Single positivity conditions for spinless fermions on a bow tie

The c are fermion operators, and n = c†c. There are N particles. Enclose the lowest eigenvalue E₀ of
  H = 6n₁n₂ + 6n₁n₃ + 6n₂n₃ + 6n₃n₄ + 6n₃n₅ + 6n₄n₅ − (c†₁c₂ + c†₁c₃ + c†₂c₃ + c†₃c₄ + c†₃c₅ + c†₄c₅ + h.c.); N = 3

Bounds are rounded outwards (lower ones down, upper ones up). Percentages come from the rounded numbers as printed.

H is unchanged by complex conjugation and the site permutations (1 4 2 5) and (1 2). Average the ground state over the group that these generate, and write ≃ between operators that then have equal means. Then H ≃ −4c†₁c₂ − 8c†₁c₃ + 12n₁n₂ + 24n₁n₃. The aim is to write this as a constant plus positive multiples of operators P with ⟨P⟩ ≥ 0. Below, |A|² is A†A. The standard conditions D, Q and G are A†A for A made of cc, c†c† and c†c, while T1 and T2 are A†A + AA† for ccc and c†cc.

With inequalities on single sites and bonds, the operators are
  P₁ = Σn − 3 ≃ −3 + 4n₁ + n₃ (mean 0)
  P₂ = (1 − n₁)(1 − n₂) = 1 − n₁ − n₂ + n₁n₂ ≃ 1 − 2n₁ + n₁n₂ (Q)
  P₃ = |n₁(1 − n₂) − c†₁c₂|² = n₁ + n₂ − 2n₁n₂ − (c†₁c₂ + h.c.) ≃ 2n₁ − 2c†₁c₂ − 2n₁n₂
  P₄ = n₁n₃ (D)
  P₅ = (1 − n₁)(1 − n₃) = 1 − n₁ − n₃ + n₁n₃ (Q)
  P₆ = |n₁(1 − n₃) − c†₁c₃|² = n₁ + n₃ − 2n₁n₃ − (c†₁c₃ + h.c.) ≃ n₁ + n₃ − 2c†₁c₃ − 2n₁n₃
Then 3H ≃ 28P₁ + 48P₂ + 6P₃ + 56P₄ + 40P₅ + 12P₆ − 4, so E₀ ≥ −4/3 ≥ −1.3334.

Allowing triangles too, the new operators are
  P₇ = |n₁(1 − n₃) − 3c†₁c₃|² = n₁ + 9n₃ − 10n₁n₃ − (3c†₁c₃ + h.c.) ≃ n₁ + 9n₃ − 6c†₁c₃ − 10n₁n₃
  P₈ = |c₁ + c₂ − 2c₃|² = n₁ + n₂ + 4n₃ + (c†₁c₂ − 2c†₁c₃ − 2c†₂c₃ + h.c.) ≃ 2n₁ + 4n₃ + 2c†₁c₂ − 8c†₁c₃
  P₉ = |2c†₁ + 2c†₂ + c†₃|² = 9 − 4n₁ − 4n₂ − n₃ − (4c†₁c₂ + 2c†₁c₃ + 2c†₂c₃ + h.c.) ≃ 9 − 8n₁ − n₃ − 8c†₁c₂ − 8c†₁c₃
  P₁₀ = n₁n₂n₃ + (1 − n₁)(1 − n₂)(1 − n₃) = 1 − n₁ − n₂ − n₃ + n₁n₂ + n₁n₃ + n₂n₃ ≃ 1 − 2n₁ − n₃ + n₁n₂ + 2n₁n₃ (T1)
Then 65H ≃ 445P₁ + 400P₄ + 40P₇ + 2P₈ + 33P₉ + 780P₁₀ + 258, so E₀ ≥ 258/65 ≥ 3.9692.

For an upper bound, take the state (unnormalized; a ket lists its sites' occupations, and its own creation operators stand in the order of those sites):
  |11100⟩ + 7|11010⟩ + 7|11001⟩ + |10110⟩ + |10101⟩ − |01110⟩ − |01101⟩ on sites 1, 2, 3, 4 and 5, with ⟨c†₁c₂⟩ = −2/103, ⟨c†₁c₃⟩ = ⟨c†₂c₃⟩ = 14/103, ⟨c†₃c₄⟩ = ⟨c†₃c₅⟩ = 7/103, ⟨c†₄c₅⟩ = 51/103, ⟨n₁n₂⟩ = 99/103, ⟨n₁n₃⟩ = ⟨n₂n₃⟩ = 3/103, ⟨n₃n₄⟩ = ⟨n₃n₅⟩ = 2/103, ⟨n₄n₅⟩ = 0
This gives −2·(−2/103) − 4·(14/103) − 4·(7/103) − 2·(51/103) = −182/103 from the hopping and 6·(99/103) + 12·(3/103) + 12·(2/103) = 654/103 from the interaction. So ⟨H⟩ = 472/103 ≤ 4.5826.

Hence 3.9692 ≤ E₀ ≤ 4.5826, a gap of 35% of the energy that the trial state gains by hopping (1.767). Numerically (uncertified) E₀ ≈ 4.5814, so the lower bound has over 99% of the slack.